The order of levels in a quartic-plus-octic potential in three dimensions

A particle in three dimensions has H = −∇² + V with V = 9r⁸ − 9r⁴ (ħ²/2m = 1). Let E(n, ℓ) be the level with n radial nodes and angular momentum ℓ ≥ 0. Place E(1, 0) among the nodeless levels E(0, ℓ).

Bounds are rounded outwards (lower ones down, upper ones up). Percentages come from the rounded numbers as printed.

Sector ℓ = 0. Here ∇²ψ = ψ″ + 2ψ′/r, with weight r². Let ξ = P exp(−∫W dr) have one node. States that vanish at ξ's node form a subspace of codimension one, on which Barta's argument works on each side, so E(1, 0) ≥ inf U with U = Hξ/ξ = V + div W − W² + (2WP′ − ∇²P)/P and div W = W′ + 2W/r. W is chosen to cancel the pole, and primes mean d/dr. Take P = r² − 9/20 and W = 5r³/2 + 53r/24. Then
  2WP′ − ∇²P = 10r⁴ + 53r²/6 − 6 = (10r² + 40/3)(r² − 9/20)
  V + div W − W² = 9r⁸ − 25r⁶/4 − 481r⁴/24 + 4391r²/576 + 53/8
  U = 9r⁸ − 25r⁶/4 − 481r⁴/24 + 10151r²/576 + 479/24
  U − 119/6 = (r² − 9/8)²(9r⁴ + 14r² + 13/192) + 131r²/2304 + 161/4096 ≥ 0
so E(1, 0) ≥ 119/6 > 19.83.

Take φ = e^(−5r²/2) and the orthogonal χ = (r² − 3/10)φ. Matrix elements are taken as (g, Hh) = ∫(g′h′ + Vgh). Averaging over the normalized φ², ⟨rⁿ⁺²⟩/⟨rⁿ⟩ = (n + 3)/10, so ⟨r²⟩ = 3/10, ⟨r⁴⟩ = 3/20, ⟨r⁶⟩ = 21/200, ⟨r⁸⟩ = 189/2000, ⟨r¹⁰⟩ = 2079/20000 and ⟨r¹²⟩ = 27027/200000. Then
  (φ, Hφ) = ⟨9r⁸ − 9r⁴ + 25r²⟩ = 1701/2000 − 27/20 + 15/2 = 14001/2000
  (φ, Hχ) = ⟨9r¹⁰ − 27r⁸/10 − 9r⁶ + 277r⁴/10 − 35r²/2⟩ = 18711/20000 − 5103/20000 − 189/200 + 831/200 − 21/4 = −3399/2500
  (χ, Hχ) = ⟨9r¹² − 27r¹⁰/5 − 819r⁸/100 + 152r⁶/5 − 3581r⁴/100 + 49r²/4⟩ = 243243/200000 − 56133/100000 − 154791/200000 + 399/125 − 10743/2000 + 147/40 = 137643/100000
  ‖χ‖² = ⟨r⁴ − 3r²/5 + 9/100⟩ = 3/20 − 9/50 + 9/100 = 3/50
The Ritz values solve (E − 14001/2000)(E − 45881/2000) = 3851067/125000, so E(0, 0) ≤ 29941/2000 − √((797/100)² + 3851067/125000) < 5.26 and E(1, 0) ≤ 29941/2000 + √((797/100)² + 3851067/125000) < 24.69.

Sector ℓ = 2, where ψ = r²f(r) times a harmonic and the weight is r⁶. Take f = (1 + 12r²)φ with φ = e^(−15r²/4), so that f′/φ = 33r/2 − 90r³. Averaging over the normalized φ², ⟨rⁿ⁺²⟩/⟨rⁿ⟩ = (n + 7)/15, so ⟨r²⟩ = 7/15, ⟨r⁴⟩ = 7/25, ⟨r⁶⟩ = 77/375, ⟨r⁸⟩ = 1001/5625, ⟨r¹⁰⟩ = 1001/5625 and ⟨r¹²⟩ = 17017/84375. Then
  norm = ⟨144r⁴ + 24r² + 1⟩ = 1008/25 + 56/5 + 1 = 1313/25
  kinetic = ⟨8100r⁶ − 2970r⁴ + 1089r²/4⟩ = 8316/5 − 4158/5 + 2541/20 = 19173/20
  potential = ⟨1296r¹² + 216r¹⁰ − 1287r⁸ − 216r⁶ − 9r⁴⟩ = 816816/3125 + 24024/625 − 143143/625 − 5544/125 − 63/25 = 74746/3125
and E(0, 2) ≤ (19173/20 + 74746/3125)/(1313/25) < 18.71.

Sector ℓ = 3, where ψ = r³f(r) times a harmonic and the weight is r⁸. Here H ≥ inf U with U = V + div W − W² and div W = W′ + 8W/r. For W = 4r³ + 1/r,
  div W = 44r² + 7/r² and W² = 16r⁶ + 8r² + 1/r²
  U = 9r⁸ − 16r⁶ − 9r⁴ + 36r² + 6/r²
  r²(U − 26) = 9r¹⁰ − 16r⁸ − 9r⁶ + 36r⁴ − 26r² + 6 = (r² − 1)²[(r² − 2/3)²(9r² + 27/2) + r⁴/2] ≥ 0
so E(0, 3) ≥ 26.

So E(0, 2) < E(1, 0) < E(0, 3), with 19.83 ≤ E(1, 0) ≤ 24.69, a width of 28% of its numerical height above E(0, 0). Numerically (uncertified), E(1, 0) ≈ 22.055, E(0, 0) ≈ 4.734, E(0, 2) ≈ 17.965 and E(0, 3) ≈ 26.882.